Enclosing the natural occupation numbers of TeO₂

TeO₂ lies in the yz plane, with z pointing from Te along the bisector of its two equal bonds. It has Te–O = 1.83 Å and ∠OTeO = 112°. Ĥ is the Coulomb Hamiltonian of 10 electrons (30 more are frozen) in 9 orbitals: 8a₁² 3b₁² 6b₂² 9a₁² 2a₂² of Hartree–Fock (RHF) in def2-TZVP (whose core potential replaces a further 28 electrons, not counted in the labels), and the span of their 4 most occupied MP2 natural virtuals. Its rounded integrals define a finite-basis problem, not the continuum one. Energies are in mEh, with totals counted from E(RHF) = −416.658 Eh. The Fock levels are 8a₁ −556, 3b₁ −523, 6b₂ −478, 9a₁ −447, 2a₂ −441, 4b₁ 69, 7b₂ 357, 10a₁ 361 and 3a₂ 810. Percentages are uncertified weights of vectors in excitations i → a of the RHF determinant (only the largest are listed).

ψ is the lowest of 1368 ¹A₁ states (in C₂v), and n₁ ≥ … ≥ n₉ are the eigenvalues of its spin-summed one-electron density matrix. Given sharp floors L under its energy and β under the next level, bound them from the energies E and occupations of trial states φ: configuration interaction truncated by excitation rank. Bounds are rounded outwards. Widths are taken from the printed bounds; other table entries, intermediate steps and diagnostics use unrounded values.

As an exception, sums of occupations come from their rounded bounds. The margin (±) from Weyl's inequality is rounded up.

The second ¹A₁ level (50% 3b₁ → 4b₁), rounded down, is β = 156. A verified Cholesky factorization of Ĥ − β plus a rank-one term proves that only ψ lies below it (this step needs the whole matrix, and is not timed below). A converged Temple bound gives L ≈ −140.953. By Eckart, the angle between φ and ψ has sin²θ ≤ (E − L)/(β − L). Half of any orbital's occupation is a probability, sin²α, and no measurement separates two states by more than their angle, so α moves by at most θ. By min–max this holds for each n_k.

CISDT lies 7.9783 above L, so θ ≤ arcsin √(7.9783/296.953) ≈ 0.1647. Its n₆ = 0.1181 has α = 0.2455, so ψ's lies between 2 sin²(0.2455 − θ) and 2 sin²(0.2455 + θ), in [0.013, 0.318]. Its n₅ = 1.9056 has α = 1.3518, so ψ's lies between 2 sin²(1.3518 − θ) and 2 sin²(1.3518 + θ), in [1.719, 1.995]. Weyl's inequality with the trace distance gives only n₆ = 0.1181 ± 0.328, which does not even prove it positive. The last column divides by the uncertified true n₆ = 0.134.
φ | dimension | ms to find φ | E − L | θ ≤ | true θ (uncertified) | n₅ of φ | of ψ | n₆ of φ | of ψ | width/n₆
RHF | 1 | <0.1 | 141 | 0.761 | 0.36 | 2 | [1.050, 2] | 0 | [0, 0.950] | 7.1
CISD | 66 | 0.5 | 14.6 | 0.224 | 0.092 | 1.9186 | [1.657, 2] | 0.0982 | [0, 0.374] | 2.8
CISDT | 276 | 4 | 7.98 | 0.165 | 0.063 | 1.9056 | [1.719, 1.995] | 0.1181 | [0.013, 0.318] | 2.3
CISDTQ | 717 | 35 | 0.721 | 0.0493 | 0.016 | 1.8932 | [1.844, 1.934] | 0.1322 | [0.087, 0.186] | 0.74
CISDTQ5 | 1116 | 140 | 0.138 | 0.0216 | 0.0062 | 1.8918 | [1.871, 1.911] | 0.1339 | [0.113, 0.157] | 0.33
CISDTQ56 | 1322 | 240 | 0.00551 | 0.00431 | 0.0011 | 1.8914 | [1.8874, 1.8954] | 0.1343 | [0.1300, 0.1387] | 0.065

With CISDTQ56's θ ≤ 0.00431:
occupation | φ's natural orbital | in φ | α | in ψ
n₁ | 92% 8a₁ | 1.9852 | 1.4846 | [1.9836, 1.9867]
n₂ | 92% 9a₁ | 1.9732 | 1.4548 | [1.9711, 1.9752]
n₃ | 100% 6b₂ | 1.9616 | 1.4317 | [1.9591, 1.9640]
n₄ | 100% 3b₁ | 1.9567 | 1.4231 | [1.9541, 1.9592]
n₅ | 100% 2a₂ | 1.8914 | 1.3356 | [1.8874, 1.8954]
n₆ | 100% 4b₁ | 0.1343 | 0.2621 | [0.1300, 0.1387]
n₇ | 100% 10a₁ | 0.0508 | 0.1600 | [0.0481, 0.0536]
n₈ | 100% 7b₂ | 0.0278 | 0.1183 | [0.0258, 0.0300]
n₉ | 100% 3a₂ | 0.0190 | 0.0976 | [0.0173, 0.0207]

The weak occupations, from n₆ on, add up to [0.221, 0.243], while 10 less the others gives [0.219, 0.245]. Between 0.02 and 1.98, a common rule for choosing active orbitals, lie n₂ to n₈, and n₉ remains undecided. Lowering L by 0.1 would widen n₆ to [0.116, 0.154], by 1 to [0.082, 0.199] and by 10 to [0.012, 0.369].